Two-photon Rabi model: can a converged truncation be trusted?

A doublet (σz = ±1, σ₊ = σ₋† = |↑⟩⟨↓|) couples to an untruncated oscillator a. In units of a's quantum,
H = a†a + 10σz + 0.45(a² + a†²)(σ₊ + σ₋).
Among the states that H connects to |1,↓⟩ (one quantum), the lowest level seems to settle when a few are kept. Is that plateau the sector's ground energy?

Bounds are rounded outwards (lower ones down, upper ones up). Gaps and percentages come from the printed numbers, and the percentage for the plateau is rounded up.

a²σ₊ annihilates |1,↓⟩, and a†²σ₊ and a†²σ₋ alternately generate |1,↓⟩, |3,↑⟩, |5,↓⟩, |7,↑⟩, |9,↓⟩, …. In this chain d(n) = ⟨n|H|n⟩ and β(n) = ⟨n−1|H|n⟩², counting sites from 0.
|4j+1,↓⟩: d(2j) = (4j+1) − 10 = 4j − 9, β(2j) = 0.2025(4j+1)(4j).
|4j+3,↑⟩: d(2j+1) = (4j+3) + 10 = 4j + 13, β(2j+1) = 0.2025(4j+3)(4j+2).
Thus d = −9, 13, −5, 17, −1, 21, 3, 25, … and β = 0, 1.215, 4.05, 8.505, 14.58, 22.275, 31.59, 42.525, ….

Cut after sites 1, 2, 3, 4, 6 and 8, the chain gives the upper bounds −9.05508932, −9.05769343, −9.05793275, −9.05795238, −9.05795478 and −9.05795482.

Further along, a flat wave of alternating sign has about this energy:
n | (d(n) + d(n+1))/2 | β(n+1) | β(n+2) | mean d minus both √β
2 | 6 | 8.505 | 14.58 | −0.735
4 | 10 | 22.275 | 31.59 | −0.340
10 | 22 | 102.465 | 121.5 | 0.855
20 | 42 | 365.715 | 400.95 | 2.85
40 | 82 | 1378.215 | 1445.85 | 6.85
100 | 202 | 8303.715 | 8468.55 | 18.9
200 | 402 | 32806.215 | 33133.05 | 38.9
400 | 802 | 130411.215 | 131062.05 | 78.9

For any weight q > 0, a link can lower the energy by at most qψ(n)² + (β/q)ψ(n−1)², by a completed square. So H ≥ diag R, with R(n) = d(n) − q(n) − β(n+1)/q(n+1) and q(0) = 0. The weights q(2j) = 0.45(4j+1) and q(2j+1) = 0.5(4j+3) give, for n ≥ 1,
R(2j) = 4j − 9 − 0.45(4j+1) − 0.405(4j+2) = 0.58j − 10.26,
R(2j+1) = 4j + 13 − 0.5(4j+3) − 0.45(4j+4) = 0.2j + 9.7.
So the lowest energy is E ≥ R(0) = −9.81.

Now keep up to 6 sites exact. Beyond site 5, R(n) ≥ R(6) = −8.52 ≥ x = −9.05797, so there the pivots of H − x, eliminated inwards by p(n) = d(n) − x − β(n+1)/p(n+1), are at least q(n). From q(6) = 5.85, rounding down:
p(5): 30.05797 − 31.59/5.85 → 24.65797
p(4): 8.05797 − 22.275/24.65797 → 7.15461
p(3): 26.05797 − 14.58/7.15461 → 24.02012
p(2): 4.05797 − 8.505/24.02012 → 3.70389
p(1): 22.05797 − 4.05/3.70389 → 20.96452
p(0): 0.05797 − 1.215/20.96452 → 0.00001
All are positive, so E ≥ −9.05797. Each row below is a separate certificate, whose pivots keep more digits than the worked ones. With S = d(0) − E ≈ 0.0580:
last site kept | lower (pivots) | upper (chain cut there) | gap/S | time
1 | −9.68 (tail) | −9.05 | 11 | 3 ms
2 | −9.100 (tail) | −9.057 | 0.74 | 3 ms
3 | −9.100 (tail) | −9.057 | 0.74 | 3 ms
4 | −9.057976 | −9.057952 | 4.1e-4 | 3 ms
5 | −9.05795510 | −9.05795455 | 9.5e-6 | 4 ms
(tail): set by the least R further out.

So the plateau is the lowest level, to within 0.0005% of S. The last trial state peaks on site 0, |1,↓⟩, with ⟨a†a⟩ ≈ 1.01 and ⟨σz⟩ ≈ −0.994 (uncertified). The first bound is short by 1297% of S.